A ground-state bootstrap for a spin-½ chain with XXZ, ZXX, XZX and ZXZ terms

Each site n ∈ ℤ has a spin ½, with Pauli matrices Xₙ, Yₙ, Zₙ, and

H = Σₙ [XₙXₙ₊₁Zₙ₊₂ + ZₙXₙ₊₁Xₙ₊₂ − XₙZₙ₊₁Xₙ₊₂ + 0.5 ZₙXₙ₊₁Zₙ₊₂].

Without a trial state, bound ⟨ZₙXₙ₊₁Xₙ₊₂⟩ and the energy per site, e, in every translation-invariant ground state.

Bounds are rounded outwards (lower ones down, upper ones up). Widths and percentages come from the printed bounds.

A ground state is stationary and no local operator A can lower its energy, so ⟨[H, A]⟩ = 0 and ⟨A†[H, A]⟩ ≥ 0. Here

[H, Xₙ] = 2i(Xₙ₋₂Xₙ₋₁Yₙ + 0.5Zₙ₋₂Xₙ₋₁Yₙ − Xₙ₋₁YₙXₙ₊₁ + YₙXₙ₊₁Xₙ₊₂ + 0.5YₙXₙ₊₁Zₙ₊₂),
[H, Yₙ] = 2i(−Xₙ₋₂Xₙ₋₁Xₙ − Xₙ₋₂Zₙ₋₁Zₙ − 0.5Zₙ₋₂Xₙ₋₁Xₙ + Zₙ₋₂Xₙ₋₁Zₙ + Xₙ₋₁XₙXₙ₊₁ + Xₙ₋₁ZₙZₙ₊₁ + Zₙ₋₁ZₙXₙ₊₁ + 0.5Zₙ₋₁ZₙZₙ₊₁ − XₙXₙ₊₁Xₙ₊₂ − 0.5XₙXₙ₊₁Zₙ₊₂ + ZₙXₙ₊₁Zₙ₊₂ − ZₙZₙ₊₁Xₙ₊₂),
[H, Zₙ] = 2i(Xₙ₋₂Zₙ₋₁Yₙ − Zₙ₋₂Xₙ₋₁Yₙ − Xₙ₋₁YₙZₙ₊₁ − Zₙ₋₁YₙXₙ₊₁ − 0.5Zₙ₋₁YₙZₙ₊₁ − YₙXₙ₊₁Zₙ₊₂ + YₙZₙ₊₁Xₙ₊₂).

A semidefinite program over locally translation-invariant density matrices on three spins gives only ⟨ZₙXₙ₊₁Xₙ₊₂⟩ ≥ −1. Each line adds one equation, or the real part of one inequality, rescaled and with its strings translated to the origin. It was picked for its gain and brevity, from up to 12 violated ones tried at that step. Its value at the previous optimum and the program's new bound follow. Any last steps that gained almost nothing are left out.
- A = Y₁: ⟨2X₁X₂X₃ + X₁X₂Z₃ + Z₁X₂X₃ − 4Z₁X₂Z₃ − Z₁Z₂Z₃⟩ = 0 (was −1.00), and still ⟨ZₙXₙ₊₁Xₙ₊₂⟩ ≥ −1.
- A = X₂ + iY₁Z₂: ⟨4X₁X₂Z₃ − 2X₁Z₂X₃ + 2Z₁X₂Z₃ + Z₁Z₂X₃⟩ ≤ 0 (was 3.99), and now ⟨ZₙXₙ₊₁Xₙ₊₂⟩ ≥ −0.996.

Starting afresh from ⟨ZₙXₙ₊₁Xₙ₊₂⟩ ≤ 1:
- A = Z₁X₂: ⟨2X₁X₂Z₃ − 2X₁Z₂X₃ + 6Z₁X₂X₃ + Z₁X₂Z₃⟩ ≤ 0 (was 6.00), and now ⟨ZₙXₙ₊₁Xₙ₊₂⟩ ≤ 0.463.
- A = 2X₁ + Z₁ + 2iZ₁Y₂: ⟨8X₁X₂X₃ + 20X₁Z₂X₃ − 36Z₁X₂X₃ − 9Z₁X₂Z₃⟩ ≥ 0 (was −8.91), and now ⟨ZₙXₙ₊₁Xₙ₊₂⟩ ≤ 0.402.
- A = Y₁: ⟨2X₁X₂X₃ + X₁X₂Z₃ + Z₁X₂X₃ − 4Z₁X₂Z₃ − Z₁Z₂Z₃⟩ = 0 (was 1.97), and now ⟨ZₙXₙ₊₁Xₙ₊₂⟩ ≤ 0.372.
- A = X₁Z₂ − 3Z₁X₂: ⟨12X₁X₂Z₃ − 10X₁Z₂X₃ + 28Z₁X₂X₃ + 5Z₁X₂Z₃ + 12Z₁Z₂Z₃⟩ ≤ 0 (was 5.87), and now ⟨ZₙXₙ₊₁Xₙ₊₂⟩ ≤ 0.353.

Starting afresh from e ≤ 3.042:
- A = Z₂ + iY₁X₂: ⟨6X₁X₂Z₃ − 6X₁Z₂X₃ − X₁Z₂Z₃ + 6Z₁X₂X₃ + 2Z₁X₂Z₃ + 4Z₁Z₂Z₃⟩ ≤ 0 (was 22.19), and now e ≤ 0.739.
- A = 2Y₁ + 2Y₂ + iY₁Y₂: ⟨4X₁X₂X₃ − 18X₁X₂Z₃ + 10X₁Z₂X₃ − 18Z₁X₂X₃ − 13Z₁X₂Z₃ + 18Z₁Z₂Z₃⟩ ≥ 0 (was −40.03), and now e ≤ 0.204.
- A = Z₁ − iZ₁Y₂: ⟨2X₁X₂X₃ + 7X₁X₂Z₃ − 10X₁Z₂X₃ + 4X₁Z₂Z₃ + 9Z₁X₂X₃ + 3Z₁X₂Z₃ − Z₁Z₂Z₃⟩ ≤ 0 (was 7.92), and now e ≤ 0.090.

The state may be averaged over complex conjugation and over the Pauli strings that commute with H, which settles many equations. With the remaining ones that fit the window (for single strings A within it), and the inequalities of all A on k adjacent spins, the bounds are as follows. Widths are those of e, relative to the estimate |e| ≈ 1.68513 from the trial state below.

spins | k | equations | ⟨ZₙXₙ₊₁Xₙ₊₂⟩ | e | width / |e| | time
3 | 2 | 1 | −0.996 to 0.327 | −3.042 to 0.001 | 181% | 0.07 s
4 | 2 | 1 | −0.700 to 0.288 | −1.915 to 0.001 | 114% | 0.09 s
5 | 3 | 2 | −0.573 to 0.019 | −1.915 to −0.611 | 77% | 0.3 s
6 | 4 | 28 | −0.544 to −0.191 | −1.915 to −0.934 | 58% | 8 s

A matrix-product state of bond dimension 32 has ⟨ZₙXₙ₊₁Xₙ₊₂⟩ = −0.4489 and proves e ≤ −1.68513. On six spins:

conditions | ⟨ZₙXₙ₊₁Xₙ₊₂⟩
equations only | −0.562 to 0.562
equations, k = 1 | −0.562 to 0.547
equations, k = 2 | −0.561 to 0.265
equations, k = 3 | −0.552 to −0.011
equations, k = 4 | −0.544 to −0.191
e ≤ −1.68513 only | −0.578 to −0.319
equations, k = 4, e ≤ −1.68513 | −0.541 to −0.404

The interval from commutators, of width 0.353, is 1.4 times wider than the one from the trial energy, of width 0.259. On six spins positivity alone gives e ≥ −1.915, and commutators add nothing to these digits. Without a trial state, the best bounds are −0.544 ≤ ⟨ZₙXₙ₊₁Xₙ₊₂⟩ ≤ −0.191 and −1.915 ≤ e ≤ −0.934. They come from the first table's row for six spins. The programs' certificates are not printed.